A lower bound on the ²P energy of Y³²⁺, starting from three moments of the distance between electrons

In Y³²⁺, N = 7 electrons move around a fixed nucleus of charge Z = 39. In atomic units their nonrelativistic Hamiltonian is H = Σ h_i + Σ 1/r_ij, with h = −½∇² − Z/r and the second sum over the 21 pairs. We bound E, the lowest energy with total spin S = 1/2, orbital angular momentum L = 1 and even parity, in the continuum and not just in a basis set. H conserves those and the z components of S and L, so we fix them all. States and levels of H always mean those of this sector. Working is shown rounded, but the final bounds have been verified in interval arithmetic from the exact integrals. Bounds on E are rounded outwards, and the windows between them come from the printed numbers. Some other working uses unrounded values, so its last digits may not match, and a number printed as zero may only be small.

Shells and pairs
The levels of h are −Z²/2n², which is −760.5 for the K shell (1s) and −190.125 for the L shell (2s and 2p). Call everything orthogonal to them external, or X. There h ≥ −Z²/18 = −84.5. The lowest occupation of the shells is K²L⁵, with a one-electron energy of −(13/8)Z² = −2471.625. Its only ²P term comes from the configuration 1s² 2s 2p⁴.

The mean of any function of r₁₂ in a pair state is a combination of the direct and exchange radial integrals F^k and G^k of its k-th Legendre component. For Z = 1 these are:
integral | r₁₂ | 1/r₁₂ | 1/r₁₂²
F⁰(1s,1s) | 35/16 | 5/8 | 2/3
F⁰(1s,2s) | 1007/162 | 17/81 | 0.09007
G⁰(1s,2s) | −896/19683 | 16/729 | 512/10935
F⁰(1s,2p) | 2549/486 | 59/243 | 0.08833
G¹(1s,2p) | −896/2187 | 112/2187 | 256/3645
F⁰(2s,2s) | 2167/256 | 77/512 | 4/105
F⁰(2s,2p) | 2001/256 | 83/512 | 17/420
G¹(2s,2p) | −837/256 | 45/512 | 3/56
F⁰(2p,2p) | 1815/256 | 93/512 | 11/210
F²(2p,2p) | −165/256 | 45/512 | 2/21

They scale as 1/Z, Z and Z². Here are the pair states at Z = 39, with the mean number of pairs that the ²P term has in each.
pair | number | integrals | ⟨r₁₂⟩ | ⟨1/r₁₂⟩ | ⟨1/r₁₂²⟩
1s² ¹S | 1 | F⁰ | 0.05609 | 24.38 | 1014
1s2s ¹S | 1/2 | F⁰ + G⁰ | 0.1582 | 9.041 | 208.2
1s2s ³S | 3/2 | F⁰ − G⁰ | 0.1606 | 7.329 | 65.78
1s2p ¹P° | 2 | F⁰ + (1/3)G¹ | 0.1310 | 10.13 | 170.0
1s2p ³P° | 6 | F⁰ − (1/3)G¹ | 0.1380 | 8.803 | 98.74
2s² ¹S | 0 | F⁰ | 0.2170 | 5.865 | 57.94
2s2p ¹P° | 2 | F⁰ + (1/3)G¹ | 0.1725 | 7.465 | 88.72
2s2p ³P° | 2 | F⁰ − (1/3)G¹ | 0.2284 | 5.180 | 34.40
2p² ¹S | 1/3 | F⁰ + (2/5)F² | 0.1752 | 8.455 | 137.6
2p² ³P | 4 | F⁰ − (1/5)F² | 0.1851 | 6.398 | 50.70
2p² ¹D | 5/3 | F⁰ + (1/25)F² | 0.1811 | 7.221 | 85.47
The pairs 2s² ¹S and 2p² ¹S have the same symmetry. The element between them, −G¹(2s,2p)/√3, is 0.04840 for r₁₂ and −1.979 for 1/r₁₂.

The upper bound
Summed over the pairs, the repulsion is 24.38 + (1/2)·9.041 + (3/2)·7.329 + 2·10.13 + 6·8.803 + 2·7.465 + 2·5.180 + (1/3)·8.455 + 4·6.398 + (5/3)·7.221 = 178.7, so the hydrogenic state has the energy −2292.9. With Z − q in place of Z in its orbitals, it has −(13/8)(Z² − q²) + 4.582(Z − q). That is least at q = 1.41, and gives E ≤ −2296.1. Hydrogenic orbitals with the separate charges 38.6 for 1s, 37.1 for 2s and 36 for 2p, made orthogonal in order of n, give E ≤ −2298.2.

A first lower bound
Bazley's inequality says that 1/r₁₂ ≥ Π(Π r₁₂ Π)⁻¹Π for any projector Π on pair states. For each pair we may choose Π according to where the other electrons are, since that commutes with everything that acts on the pair. Take Π to project on the KK, KL or LL pair states, whichever makes the number of K electrons 2. The resulting Hamiltonian conserves the occupation of the shells. With two K electrons, each pair within the K and L shells keeps a repulsion of 1/⟨r₁₂⟩. The exception is 2s² ¹S with 2p² ¹S, whose 2 × 2 matrix has to be inverted. That gives them 4.910 and 6.083, with −1.357 between them. All other pairs keep nothing.

In K²L⁵ the repulsion kept is 17.83 + (1/2)·6.320 + (3/2)·6.228 + 2·7.635 + 6·7.247 + 2·5.798 + 2·4.379 + (1/3)·6.083 + 4·5.403 + (5/3)·5.521 = 142.3, which gives an energy of −2329.3. In K²L⁴X, the K and L electrons must have spin 0 or 1. Of such terms, 1s² 2s² 2p² with 1s² 2p⁴ ³P keeps the least repulsion, 17.83 + 6.320 + 3·6.228 + 7.635 + 3·7.247 + 4.910 + 5.798 + 3·4.379 + 5.403 = 101.5 in 1s² 2s² 2p², likewise 109.4 in 1s² 2p⁴, and −0.8 between them. The lower eigenvalue of that matrix is 101.4. In the same way, each other occupation that occurs in the sector has a floor under its energy.
occupation | one-electron energy ≥ | lowest term | repulsion kept | floor
K²L⁴X | −2366.0 | 1s² 2s² 2p² with 1s² 2p⁴ ³P | 101.4 | −2264.6
K²L³X² | −2260.4 | 1s² 2s² 2p with 1s² 2p³ ²P° | 71.7 | −2188.7
KL⁶ | −1901.2 | – | 0 | −1901.2
KL⁵X | −1795.6 | – | 0 | −1795.6
KL⁴X² | −1690.0 | – | 0 | −1690.0
L⁶X | −1225.2 | – | 0 | −1225.2
L⁵X² | −1119.6 | – | 0 | −1119.6
Of the remaining occupations that symmetry doesn't rule out, K²L²X³ has the lowest floor, −2107.3.
Every floor is higher, so E ≥ −2329.4.

Spending the spare energy
The other occupations have energy to spare, and we can trade it for more repulsion in the lowest one. Write V = 1/r₁₂, W = Π(Π r₁₂ Π)⁻¹Π and Q = 1 − Π. Bazley's inequality loses Δ = ΠVΠ − W. For any operator Y, expanding (1 − r₁₂Y)†V(1 − r₁₂Y) ≥ 0 gives V ≥ Y + Y† − Y†r₁₂Y. With Y = (1 − τ)W + τVΠ, that is V ≥ ΠVΠ − (1 − τ)²Δ + τ(QVΠ + ΠVQ). The last term takes the pair out of Π, and we remove it by completing a square with any κ > 0:
V ≥ ΠVΠ − (1 − τ)²Δ − τ²σ²/κ − κQ, where σ² = ΠV²Π − (ΠVΠ)².
The best τ is Δκ/(Δκ + σ²), which recovers τΔ. In return, a pair that is outside Π now attracts with strength κ. We use this only where the other electrons' shells are those of K²L⁵ less a pair in Π, with its own κ and τ for KK, KL and LL pairs, and keep Bazley's inequality elsewhere.

For example, 1s2p ³P° has Δ = 8.803 − 1/0.1380 = 1.56 and σ² = 98.74 − 8.803² = 21.2. For small κ a class of pairs recovers about κΔ²/σ². Q can be divided as well. Let a pair with both electrons external pay κ′ in place of κ. If σ′² is the share of σ² that comes from such states, then σ²/κ becomes (σ² − σ′²)/κ + σ′²/κ′. Finding σ′² takes further exact integrals, beyond the three moments. Summed over the pairs:
pairs | Δ | σ² | σ′² | Δ²/σ²
KK | 6.55 | 420 | 291 | 0.10
KL | 17.3 | 343 | 127 | 0.88
LL | 12.5 | 196 | 115 | 0.80

Each other occupation pays for every pair whose removal leaves the same shells as removing a pair from K²L⁵. Its spare energy, the height of its floor above −2329.3, has to cover both that payment and the gain in the bound.
occupation | spare energy | payment
K²L⁴X | 64.7 | 2κ_KL + 4κ_LL
K²L³X² | 140.7 | κ′_LL
KL⁶ | 428.1 | 6κ_KK + 15κ_KL
KL⁵X | 533.7 | κ_KK + 5κ_KL
KL⁴X² | 639.3 | κ′_KL
L⁶X | 1104 | 6κ_KK
L⁵X² | 1210 | κ′_KK

The occupation with the least to spare for each payment is K²L⁴X. A unit of its spare energy buys at first 0.88/2 = 0.44 from KL pairs or 0.80/4 = 0.20 from LL pairs, if κ′ = κ. It pays nothing for KK pairs, so only the other occupations limit κ_KK. We optimize the prices in several forms, to two digits, and note which occupation has the least left over.
form | κ_KK | κ_KL | κ_LL | κ′_KK | κ′_KL | κ′_LL | least left over | gain
all equal | 9 | 9 | 9 | 9 | 9 | 9 | K²L⁴X | 10.7
only KK pairs | 70 | 0 | 0 | 70 | 0 | 0 | KL⁶ | 3.4
only KK and KL pairs | 12 | 23 | 0 | 12 | 23 | 0 | KL⁶ | 10.4
only KK and LL pairs | 69 | 0 | 13 | 69 | 0 | 13 | K²L⁴X | 9.1
κ′ = κ in each class | 36 | 13 | 6.3 | 36 | 13 | 6.3 | K²L⁴X | 12.8
all free | 38 | 12 | 5.6 | 1100 | 620 | 120 | K²L⁴X | 18.3

The proof
KK pairs: σ²/κ is 128/38 + 291/1100 = 3.65, so take τ = 0.64 ≈ 6.55/(6.55 + 3.65). The loss is 0.36²·6.55 + 0.64²·3.65 = 2.34.
KL pairs: σ²/κ is 216/12 + 127/620 = 18.2, so take τ = 0.49 ≈ 17.3/(17.3 + 18.2). The loss is 0.51²·17.3 + 0.49²·18.2 = 8.88.
LL pairs: σ²/κ is 81.5/5.6 + 115/120 = 15.5, so take τ = 0.45 ≈ 12.5/(12.5 + 15.5). The loss is 0.55²·12.5 + 0.45²·15.5 = 6.93.
So K²L⁵ keeps a repulsion of 178.7 − 18.1 = 160.6, for an energy of −2311.1. After paying, the lowest other floors are −2264.6 − 2·12 − 4·5.6 = −2311.0 for K²L⁴X, −1690.0 − 620 = −2310.0 for KL⁴X² and −1901.2 − 6·38 − 15·12 = −2309.2 for KL⁶.

Result
−2311.1 ≤ E ≤ −2298.2. The window of 12.9 is 7.2% of the hydrogenic state's repulsion, where Bazley's inequality alone left 31.2.